Classical Heisenberg spins on the simple cubic lattice, with J₁, J₂, J₃, J₄ and J₅

The infinite simple cubic lattice consists of the integer points (x, y, z), with metric R² = x² + y² + z². Each site has a classical unit vector S in three dimensions, and H = Σ J Sᵢ·Sⱼ, counting each pair once, with couplings labelled by symmetry class.

class | R² | example | pairs per site
1 | 1 | (0,0,0) to (1,0,0) | 3
2 | 2 | (0,0,0) to (1,1,0) | 6
3 | 3 | (0,0,0) to (1,1,1) | 4
4 | 4 | (0,0,0) to (2,0,0) | 3
5 | 5 | (0,0,0) to (2,1,0) | 12

Bound the ground-state energy per site, E₀, for (J₁, J₂, J₃, J₄, J₅) = (3, 1, −1, 1, 1), (4, 2, 1, 1, 1), (−5, 2, 1, 2, 1) and (4, 1, 1, 1, −1).

Decimal bounds are rounded outwards (lower ones down, upper ones up). Gaps come from the printed bounds.

The Luttinger–Tisza method relaxes |S| = 1 on every site to ⟨|S|²⟩ = 1 on average. The energy is then a quadratic form in Fourier modes, so E₀ ≥ min λ(k), where λ is Λ = ½ Σ J e^(ik·r), summed over the separations r. Here k·r = ux + vy + wz.
Λ = J₁(cos u + cos v + cos w) + 2J₂(cos u cos v + cos u cos w + cos v cos w) + 4J₃ cos u cos v cos w + J₄(cos 2u + cos 2v + cos 2w) + 2J₅(cos 2u cos v + cos 2u cos w + cos u cos 2v + cos u cos 2w + cos 2v cos w + cos v cos 2w)

Symmetric points of the zone give:
k₁ = (0°, 0°, 0°): 3J₁ + 6J₂ + 4J₃ + 3J₄ + 12J₅
k₂ = (180°, 0°, 0°): J₁ − 2J₂ − 4J₃ + 3J₄ + 4J₅
k₃ = (180°, 180°, 0°): 4J₃ + 3J₄ − J₁ − 2J₂ − 4J₅
k₄ = (180°, 180°, 180°): 6J₂ + 3J₄ − 3J₁ − 4J₃ − 12J₅

For (3, 1, −1, 1, 1), in terms of each class's mean C = ⟨Sᵢ·Sⱼ⟩, the energy per site is E = 9C₁ + 6C₂ − 4C₃ + 3C₄ + 12C₅ ≥ −34. A squared sum of the spins a, b, c, … of a cluster is never negative, and averaging it over the cluster's symmetry images constrains these means. Brackets give the classes of its pairs. Elaborate squares can do better than simple ones, but are listed only where they match the best bound from λ.
On the 5-site cluster a (0,0,0), b (1,0,0), c (2,1,0), d (2,0,1), e (0,1,1) [ab in class 1; ae, bc, bd, cd in 2; be in 3; ac, ad, ce, de in 5], ⟨|2a + b + 2c + 2d + e|²⟩ = 14 + 4C₁ + 20C₂ + 2C₃ + 24C₅, so L₁ = 7 + 2C₁ + 10C₂ + C₃ + 12C₅ ≥ 0.
On the 6-site cluster a (0,0,−1), b (0,−1,0), c (1,0,0), d (2,0,0), e (0,1,0), f (0,0,1) [cd in 1; ab, ac, ae, bc, bf, ce, cf, ef in 2; af, be in 4; ad, bd, de, df in 5], ⟨|a + b + 2c + 2d + e + f|²⟩ = 12 + 8C₁ + 24C₂ + 4C₄ + 16C₅, so L₂ = 3 + 2C₁ + 6C₂ + C₄ + 4C₅ ≥ 0.
On a (1,−1,0), b (0,0,0), c (1,0,0), d (2,0,0), e (0,1,0), f (2,1,0) [ac, bc, be, cd, df in 1; ab, ad, ce, cf in 2; bd, ef in 4; ae, af, bf, de in 5], ⟨|2a + b + 2c + d + e + f|²⟩ = 12 + 20C₁ + 16C₂ + 4C₄ + 12C₅, so L₃ = 3 + 5C₁ + 4C₂ + C₄ + 3C₅ ≥ 0.
On a (1,−1,0), b (0,0,0), c (2,0,0), d (1,1,0), e (0,0,1), f (2,0,1), g (1,1,1) [be, cf, dg in 1; ab, ac, bd, cd, eg, fg in 2; ae, af, bg, cg, de, df in 3; ad, bc, ef in 4; ag, bf, ce in 5], ⟨|a − b − c + d − e − f + 2g|²⟩ = 10 + 8C₁ − 16C₂ − 16C₃ + 6C₄ + 8C₅, so L₄ = 5 + 4C₁ − 8C₂ − 8C₃ + 3C₄ + 4C₅ ≥ 0. So E + 10 = (11/24)L₁ + (13/48)L₂ + (17/16)L₃ + (107/192)L₄ + (1/192)(1 − C₄) ≥ 0.
In floating point, λ = 26, 12, −10, −8 at the symmetric points. The least found is −10, at k₃.
Collinear spins at azimuth k·r on the site at r, with k = (180°, 180°, 0°), all at polar angle 90° (as whenever none is given), have C = (−1/3, −1/3, 1, 1, −1/3) and E = −10. So E₀ = −10. Relative to the size of the upper bound, the gaps were 240% (bonds) and 0 (squares). The lower bound used only ⟨|S|²⟩ = 1, so it holds for every mode. The uniform mode has eigenvalue 26, so at magnetization M, E ≥ −10 + 36M², and a field h ≥ 72, which adds −hM, saturates the spins.

For (4, 2, 1, 1, 1), E = 12C₁ + 12C₂ + 4C₃ + 3C₄ + 12C₅ ≥ −43.
On a (−1,0,0), b (0,0,0), c (1,0,0), d (0,2,0) [ab, bc in 1; ac, bd in 4; ad, cd in 5], ⟨|a + b + c + d|²⟩ = 4 + 4C₁ + 4C₄ + 4C₅, so L₅ = 1 + C₁ + C₄ + C₅ ≥ 0.
On the rectangle a (0,−1,0), b (−1,0,0), c (1,0,1), d (0,1,1) [ab, cd in 2; ac, bd in 3; ad, bc in 5], ⟨|a + b + c + d|²⟩ = 4 + 4C₂ + 4C₃ + 4C₅, so L₆ = 1 + C₂ + C₃ + C₅ ≥ 0.
On a (0,−1,0), b (0,0,0), c (1,0,0), d (2,0,0), e (1,1,0) [ab, bc, cd, ce in 1; ac, be, de in 2; bd in 4; ad, ae in 5], ⟨|2a + b + 2c + d + 2e|²⟩ = 14 + 20C₁ + 16C₂ + 2C₄ + 12C₅, so L₇ = 7 + 10C₁ + 8C₂ + C₄ + 6C₅ ≥ 0. So E + 13 = 2L₅ + 4L₆ + L₇ ≥ 0.
Here λ = 43, 3, −5, −13 at the symmetric points. The least found is −13, at k₄.
Collinear spins with k = (180°, 180°, 180°) have C = (−1, 1, −1, 1, −1) and E = −13. So E₀ = −13. The gaps were 231% (bonds) and 0 (squares).

For (−5, 2, 1, 2, 1), E = −15C₁ + 12C₂ + 4C₃ + 6C₄ + 12C₅ ≥ −49.
On a (0,−1,0), b (−1,0,0), c (0,0,0), d (1,0,0), e (0,1,0), f (0,0,2) [ac, bc, cd, ce in 1; ab, ad, be, de in 2; ae, bd, cf in 4; af, bf, df, ef in 5], ⟨|a + b − c + d + e + f|²⟩ = 6 − 8C₁ + 8C₂ + 2C₄ + 8C₅, so L₈ = 3 − 4C₁ + 4C₂ + C₄ + 4C₅ ≥ 0.
On the centred square a (0,−1,0), b (−1,0,0), c (0,0,0), d (1,0,0), e (0,1,0) [ac, bc, cd, ce in 1; ab, ad, be, de in 2; ae, bd in 4], L₉ = ⟨|a + b − c + d + e|²⟩ = 5 − 8C₁ + 8C₂ + 4C₄ ≥ 0.
On a (0,−1,0), b (−1,0,0), c (1,0,0), d (0,1,0), e (0,0,2) [ab, ac, bd, cd in 2; ad, bc in 4; ae, be, ce, de in 5], L₁₀ = ⟨|a + b + c + d + e|²⟩ = 5 + 8C₂ + 4C₄ + 8C₅ ≥ 0.
On a (1,0,−1), b (0,−1,0), c (−1,0,0), d (0,0,0), e (0,1,0), f (1,0,1) [bd, cd, de in 1; ad, bc, ce, df in 2; ab, ae, bf, ef in 3; af, be in 4; ac, cf in 5], ⟨|a + b + c − d + e + f|²⟩ = 6 − 6C₁ + 8C₃ + 4C₄ + 4C₅, so L₁₁ = 3 − 3C₁ + 4C₃ + 2C₄ + 2C₅ ≥ 0.
On a (1,0,−1), b (0,−1,0), c (2,0,0), d (0,1,0), e (1,0,1) [ac, ce in 2; ab, ad, be, de in 3; ae, bd in 4; bc, cd in 5], L₁₂ = ⟨|b + c + d − a − e|²⟩ = 5 − 4C₂ − 8C₃ + 4C₄ + 4C₅ ≥ 0. So E + 352/29 = (68/29)L₈ + (35/116)L₉ + (5/116)L₁₀ + (31/29)L₁₁ + (1/29)L₁₂ ≥ 0.
Here λ = 19, −3, 7, 17 at the symmetric points. A numerical search suggests the line k = (q, q, q). Along it, with t = cos q, λ = 28t³ + 24t² − 27t − 6, which is least at t = 0.3492. The least found is −11.3095, at k = (69.6°, 69.6°, 69.6°). A grid of N steps along each reciprocal period misses at most B(2π/N)²/8, where B sums bounds on Λ's second derivatives in those phases. With B = 135, the grids N = 8, 64, 8192 (refined only where needed, in interval arithmetic) have the least λ = −11, −11.3013, −11.3095, and so prove E₀ ≥ −21.5, −11.47, −11.3096, in 0.8 s.
Coplanar spins with k = (69.6°, 69.6°, 69.6°) have C = (0.34857, 0.12150, 0.04235, −0.75700, −0.26387) and E ≤ −11.3095. So −11.3096 ≤ E₀ ≤ −11.3095. The gaps were 333% (bonds), 7.3% (squares) and 0.00088% (Luttinger–Tisza, all from the grid and rounding).

For (4, 1, 1, 1, −1), E = 12C₁ + 6C₂ + 4C₃ + 3C₄ − 12C₅ ≥ −37.
On a (0,−1,0), b (1,0,0), c (2,0,0), d (0,1,0) [bc in 1; ab, bd in 2; ad in 4; ac, cd in 5], ⟨|b + c − a − d|²⟩ = 4 + 2C₁ − 4C₂ + 2C₄ − 4C₅, so L₁₃ = 2 + C₁ − 2C₂ + C₄ − 2C₅ ≥ 0.
On a (1,0,−1), b (0,−1,0), c (0,0,0), d (1,0,0), e (0,1,0), f (1,0,1) [ad, bc, cd, ce, df in 1; ac, bd, cf, de in 2; ab, ae, bf, ef in 3; af, be in 4], ⟨|a + b + c + d + e + f|²⟩ = 6 + 10C₁ + 8C₂ + 8C₃ + 4C₄, so L₁₄ = 3 + 5C₁ + 4C₂ + 4C₃ + 2C₄ ≥ 0.
On the sites of L₁₂, L₁₅ = ⟨|a + b − c + d + e|²⟩ = 5 − 4C₂ + 8C₃ + 4C₄ − 4C₅ ≥ 0.
On the sites of L₈, ⟨|a + b + c + d + e − f|²⟩ = 6 + 8C₁ + 8C₂ + 2C₄ − 8C₅, so L₁₆ = 3 + 4C₁ + 4C₂ + C₄ − 4C₅ ≥ 0.
On a (0,−1,0), b (0,0,0), c (2,0,0), d (0,1,0), e (0,0,1), f (1,0,1) [ab, bd, be, ef in 1; ae, bf, cf, de in 2; af, df in 3; ad, bc in 4; ac, cd, ce in 5], ⟨|a + b − c + d + e + f|²⟩ = 6 + 8C₁ + 4C₂ + 4C₃ − 6C₅, so L₁₇ = 3 + 4C₁ + 2C₂ + 2C₃ − 3C₅ ≥ 0. So E + 1651/152 = (69/76)L₁₃ + (3/76)L₁₄ + (23/152)L₁₅ + (107/76)L₁₆ + (25/19)L₁₇ ≥ 0.
Here λ = 13, −3, 5, 5 at the symmetric points. A numerical search suggests the line k = (q, q, q). Along it, with t = cos q, λ = −20t³ + 12t² + 24t − 3, which is least at t = −0.4633. The least found is −9.5545, at k = (117.6°, 117.6°, 117.6°). With B = 108, the grids N = 8, 64, 8192 have the least λ = −9, −9.5519, −9.5545, and so prove E₀ ≥ −17.4, −9.69, −9.5546, in 0.5 s.
Coplanar spins with k = (117.6°, 117.6°, 117.6°) have C = (−0.4633, 0.2146, −0.0994, −0.5707, 0.2644) and E ≤ −9.5545. So −9.5546 ≤ E₀ ≤ −9.5545. The gaps were 287% (bonds), 14% (squares) and 0.0010% (Luttinger–Tisza, all from the grid and rounding).